Temple's bound by hand for the lowest S level of charges −2, −1, +7 with masses 3, 2, 12

Particles 1, 2 and 3 have charges −2, −1, +7 and masses 3, 2, 12, and move in continuous space. With ħ = 1,
H = p₁²/6 + p₂²/4 + p₃²/24 − 14/r₁ − 7/r₂ + 2/r₁₂,
where r₁ and r₂ are measured from particle 3 and p₃ = −p₁ − p₂.
The S sector has L = 0 and even parity. Its continuum starts at E∞ = −235.2, the 1s energy of the pair (1, 3), whose reduced mass is 2.4. Enclose its lowest level E₁ with a single exponential, relative to the binding energy B = E∞ − E₁.

Bounds are rounded outwards (lower ones down, upper ones up). Gaps and the final percentages come from the printed numbers.

Removing the recoil. Particle 3's kinetic energy and a share of particle 1's attraction form a hydrogenic problem, so p₃²/24 − 2.8/r₁ ≥ −12 × 2.8²/2. That leaves an atom with a fixed centre:
H ≥ H′ = p₁²/6 + p₂²/4 − 11.2/r₁ − 7/r₂ + 2/r₁₂ − 47.04

The next level. Removing the positive term 2/r₁₂ lowers the first levels to −284.2 (1s1s), −247.45 (1s2s) and −240.644… (1s3s). On 1s1s and 1s2s, r₁₂ has the matrix D ≈ [0.1181, −0.03781; −0.03781, 0.4315], and by Cauchy–Schwarz 1/r₁₂ is at least the operator that is D⁻¹ on them and 0 elsewhere (Bazley's projection). Adding 2D⁻¹ to their energies gives [−266.776, 1.527; 1.527, −242.681], with eigenvalues −266.87 and −242.58. 1s3s and the higher states stay put, so, rounding down, E₂ ≥ −242.6. With no level in between, (H − E₁)(H + 242.6) ≥ 0, which is Temple's E₁ ≥ ⟨H⟩ − σ²/(−242.6 − ⟨H⟩) for a state with ⟨H⟩ < −242.6 and variance σ².

An uncorrelated function. Take φ = exp(−33.6r₁ − 9r₂), with θᵢ the angle at particle i:
Hφ/φ = −258.825 − 1.75/r₂ + 2/r₁₂ − 25.2 cos θ₃.
Here ⟨1/r₂⟩ = 9, ⟨1/r₁₂⟩ ≈ 8.2815 and ⟨cos θ₃⟩ = 0, so ⟨H⟩ ≈ −258.825 − 15.750 + 16.563 = −258.012, which rounds up to −258.0. Also ⟨1/r₁₂²⟩ ≈ 124.93, ⟨1/r₂²⟩ = 162, ⟨1/(r₂r₁₂)⟩ = 576072/5041, ⟨cos² θ₃⟩ = 1/3 and ⟨cos θ₃/r₁₂⟩ ≈ 1.1829. The covariances of 1/r₂, 1/r₁₂ and cos θ₃ are
[81.00, 39.74, 0; 39.74, 56.35, 1.183; 0, 1.183, 0.3333].
Weighted by the coefficients in Hφ/φ, the diagonal gives 248.06 + 225.40 + 211.66 and the cross terms −397.43, so σ² ≈ 287.7. Subtracting 287.7/15.4 gives −276.7 ≤ E₁ ≤ −258.0.

A correlated function. Take φ = exp(−33.6r₁ − 9r₂ − 0.25r₁₂):
Hφ/φ ≈ −258.85 − 1.75/r₂ + 53/(24r₁₂) − 2.8 cos θ₁ − 1.125 cos θ₂ − 25.2 cos θ₃.
Here ⟨1/r₂⟩ ≈ 9.229, ⟨1/r₁₂⟩ ≈ 8.502, ⟨cos θ₁⟩ ≈ 0.2456, ⟨cos θ₂⟩ ≈ 0.9169 and ⟨cos θ₃⟩ ≈ 0.006822, so ⟨H⟩ ≈ −258.85 − 16.15 + 18.78 − 0.69 − 1.03 − 0.17 = −258.11, which rounds up to −258.1. The covariances of 1/r₂, 1/r₁₂, cos θ₁, cos θ₂ and cos θ₃ are
[84.73, 41.30, 1.229, −0.8944, −0.006654; 41.30, 59.47, −0.1909, −0.7126, 1.229; 1.229, −0.1909, 0.3166, −0.02121, −0.2875; −0.8944, −0.7126, −0.02121, 0.03596, −0.02662; −0.006654, 1.229, −0.2875, −0.02662, 0.3336].
Weighted by the coefficients in Hφ/φ, the diagonal gives 259.5 + 290.0 + 2.5 + 0.05 + 211.8 and the cross terms −484.4, so σ² ≈ 279.5. Subtracting 279.5/15.5 gives −276.2 ≤ E₁ ≤ −258.1.

For scale, a separate calculation with 91 Hylleraas terms gives −258.4681 ≤ E₁ ≤ −258.4669, whose upper end gives B ≈ 23.3. These are several choices of exp(−αr₁ − βr₂ + γr₁₂), some tuned on a coarse grid:
choice | α, β, γ | E₁ ≤ | σ² | E₁ ≥ | gap/B
hydrogenic | 33.6, 12, 0 | −256.08 | 495 | −292.9 | 1.6
tuned for ⟨H⟩ at γ = 0 | 33.6, 9.5, 0 | −258.0 | 288 | −276.8 | 0.81
tuned for Temple at γ = 0 | 33.6, 9, 0 | −258.0 | 287.7 | −276.7 | 0.80
tuned for ⟨H⟩ | 33.1, 8.5, −0.9 | −258.2 | 355 | −281.0 | 0.98
tuned for Temple | 33.6, 9, −0.25 | −258.1 | 279.5 | −276.2 | 0.78
exact cusps | 33.6, 12, 2.4 | −255.5 | 1100 | −340.8 | 3.7

One more term, ψ = (1 + t f) exp(−33.6r₁ − 9r₂ − 0.25r₁₂), with t chosen for the lower bound:
f | t | E₁ ≤ | σ² | E₁ ≥ | gap/B
r₁₂² | −1.7 | −258.1 | 246 | −274.0 | 0.68
r₁r₂ cos θ₃ | 5.5 | −258.3 | 198 | −271.0 | 0.55
r₂² | 18 | −254.4 | 172 | −269.0 | 0.63
The table leaves out f = r₁₂, (r₁ − r₂)², r₁r₂, r₁, r₂ and (r₁₂ − r₂), each of which removes under 3% of the lower bound's error. For f = r₂², in Lehmann's form, E₁ ≥ −242.6 + ‖(H + 242.6)ψ‖²/⟨ψ|H + 242.6|ψ⟩ ≈ −242.6 − (520.2 + 17.07t + 0.5872t²)/(15.52 + 1.111t + 0.009441t²), which at t = 18 is at least −269.0.

Measured from −258.4669, that function's upper bound is 17% of B higher and its lower bound 45% lower, against 110% without repulsion. Bazley's small matrix itself gives E₁ ≥ −266.9, which is 36% lower, and so beats every Temple bound from these one- and two-term functions.